⁹⁵Ag in the p3/2–f5/2–p1/2–g9/2 shell model with pairing and quadrupole forces

⁹⁵Ag is modelled as 19 protons and 20 neutrons outside an inert ⁵⁶Ni core, in the finite basis of the orbits 1p3/2, 0f5/2, 1p1/2 and 0g9/2 at ε = 0, 0.8, 1.1 and 3.5 MeV. They interact only through isovector pairing of time-reversed states, with G = 0.3 MeV (so that a J = 0 pair in one orbit gains (j + ½)G), and the force −0.05 MeV·(r₁r₂/b²)² P₂(cos θ₁₂) between distinct nucleons, for oscillator orbitals of length b. Bound the ground-state energy E, the lowest of 29,440 levels.

After allowing for any numerical error, bounds are rounded outwards (lower ones down, upper ones up). Gaps come from the printed numbers, and each set of other percentages is rounded to sum to 100%, counting any unlisted rest.

Some diagonal elements of the interaction V, in MeV:
p1/2–p1/2, J = 0, 1: −0.30, 0
p1/2–g9/2, J = 4, 5: 0, 0 (T = 0) and 0, 0 (T = 1)
g9/2–g9/2, J = 0…9: −1.87, −0.32, −0.24, −0.13, −0.01, 0.11, 0.18, 0.18, 0.07, −0.20
Between J = 0 pairs in p3/2, f5/2, p1/2, g9/2, V ≈ [−0.80, −0.78, −0.71, −0.95; −0.78, −1.13, −0.76, −1.16; −0.71, −0.76, −0.30, −0.67; −0.95, −1.16, −0.67, −1.87].

Average over all determinants of protons (p3/2)⁴ (f5/2)⁶ (p1/2)² (g9/2)⁷, neutrons (p3/2)⁴ (f5/2)⁶ (p1/2)² (g9/2)⁸. Pair counts times means of the unrounded V, isospin 0 then 1, are 10·(−0.0405) + 18·(−0.0325) for p3/2–p3/2, 24·(−0.0100) + 72·0.0100 for p3/2–f5/2, 8·(−0.1013) + 24·0.1013 for p3/2–p1/2, 21·(−0.0331) + 45·(−0.0137) for f5/2–f5/2, 12·(−0.0700) + 36·0.0700 for f5/2–p1/2, 3·0 + 3·(−0.3000) for p1/2–p1/2 and 30.8·(−0.0333) + 74.2·0.0074 for g9/2–g9/2, with a mean of 0 for the other 360 pairs. With Σε = 66.5, this centroid gives E ≤ 66.61.

H is the sum over 741 pairs of V + (ε₁ + ε₂)/38, whose lowest eigenvalues, with their (J, T), are at least −3.648 (0⁺, 1), −0.488 (1⁺, 0), −0.397 (1⁺, 0), −0.351 (2⁺, 0), −0.335 (2⁺, 1), −0.326 (0⁺, 1) and −0.295 (3⁺, 0). So E ≥ 741·(−3.648) ≥ −2703.17. By Sasaki's bound one pair state holds at most (39 − 1)/2 = 19 pairs, so filling the multiplets gives E ≥ 57·(−3.648) + 57·(−0.488) + 57·(−0.397) + 95·(−0.351) + 285·(−0.335) + 57·(−0.326) + 133·(−0.295) ≥ −445.02.

Minimizing ⟨H⟩ over two-body density matrices that obey necessary conditions gives a lower bound. Coupled to good angular momentum, the matrix has 133 entries, with ⟨T²⟩ ≥ 3/4. D, Q and G require ⟨O†O⟩ ≥ 0 for O = aa, a†a† and a†a, and T1 and T2 require ⟨O†O + OO†⟩ ≥ 0 for a†a†a† and a†a†a, in blocks labelled by the rank, parity and isospin of O. Where a row's optimum clearly violates a block not yet imposed, one is named.
conditions | blocks, largest size | E ≥ | gap | violated eigenvalue | time
D | 26, 6 | −2702.44 | 58942% | G(1⁺, 0): −41 | 40 ms
DQ | 52, 6 | 35.57 | 562% | G(1⁺, 0): −0.48 | 0.1 s
DG | 58, 9 | 53.14 | 187% | Q(2⁺, 1): −0.12 | 0.2 s
DQG | 84, 9 | 59.55 | 51% | T2(11/2⁺, 1/2): −0.063 | 0.2 s
+T1 | 130, 34 | 59.55 | 51% | T2(11/2⁺, 1/2): −0.063 | 1 s
+T2 | 181, 102 | 60.30 | 35% | – | 12 s
From above, Hartree–Fock (0.7 s) gives 64.43 and diagonalization in the better parity sector (14,541 states, 22 s) gives 61.92. So 60.30 ≤ E ≤ 61.92 MeV, with the lower bound from the +T2 row, whose own certificate isn't printed. Gaps to that upper bound are shares of 4.69 MeV, the trial state's gain below the centroid.

In the trial state, the DQG certificate's squares make up its gap of 2.37 MeV (G 71%, Q 29%). Of its 32 G blocks, these matter most. Listed, from unrounded values, are the lowest eigenvalue at the DQ optimum, the MeV lost if the block is dropped, its squares' value in the trial state, and the main transitions in its leading square.
block | eigenvalue | loss | value | transitions
(1⁺, 0) | −0.48 | 0.52 | 0.13 | 26% p1/2→p1/2, 26% p3/2→p3/2, 19% f5/2→p3/2
(9⁺, 0) | −0.48 | 0.31 | 0.32 | 100% g9/2→g9/2
(5⁻, 0) | −0.38 | 0.22 | 0.11 | 86% g9/2→p3/2, 5% p3/2→g9/2, 5% g9/2→f5/2
(3⁺, 0) | −0.48 | 0.21 | 0.20 | 46% g9/2→g9/2, 19% p3/2→p3/2, 16% f5/2→f5/2
(7⁺, 0) | −0.48 | 0.19 | 0.22 | 100% g9/2→g9/2
(4⁻, 0) | −0.38 | 0.16 | 0.09 | 77% g9/2→p3/2, 11% g9/2→f5/2, 6% g9/2→p1/2
(6⁻, 0) | −0.32 | 0.12 | 0.07 | 94% g9/2→p3/2, 6% p3/2→g9/2
(7⁻, 0) | −0.32 | 0.12 | 0.04 | 93% g9/2→f5/2, 7% f5/2→g9/2

The orbits' occupations (uncertified), and the number of pairs in the fullest J = 0 isotriplet, with I the total spin:
optimum | p3/2 | f5/2 | p1/2 | g9/2 | pairs | ⟨I²⟩
DQ | 7.48 | 11.11 | 3.59 | 16.83 | 12.23 | −265.9
DQG | 7.88 | 11.75 | 3.84 | 15.53 | 4.40 | 0.0
+T1 | 7.88 | 11.75 | 3.84 | 15.53 | 4.40 | 0.0
+T2 | 7.88 | 11.77 | 3.87 | 15.47 | 4.29 | 0.8
Hartree–Fock | 8.00 | 12.00 | 4.00 | 15.00 | 3.00 | 33.0
diagonalization | 7.93 | 11.84 | 3.91 | 15.32 | 3.77 | 24.8

With ⟨H⟩ ≤ 61.92 added, the last rung proves that the lowest state has, on average, 7.12 to 8.00 nucleons in p3/2, 10.70 to 12.00 in f5/2, 2.85 to 4.00 in p1/2 and 14.99 to 16.92 in g9/2.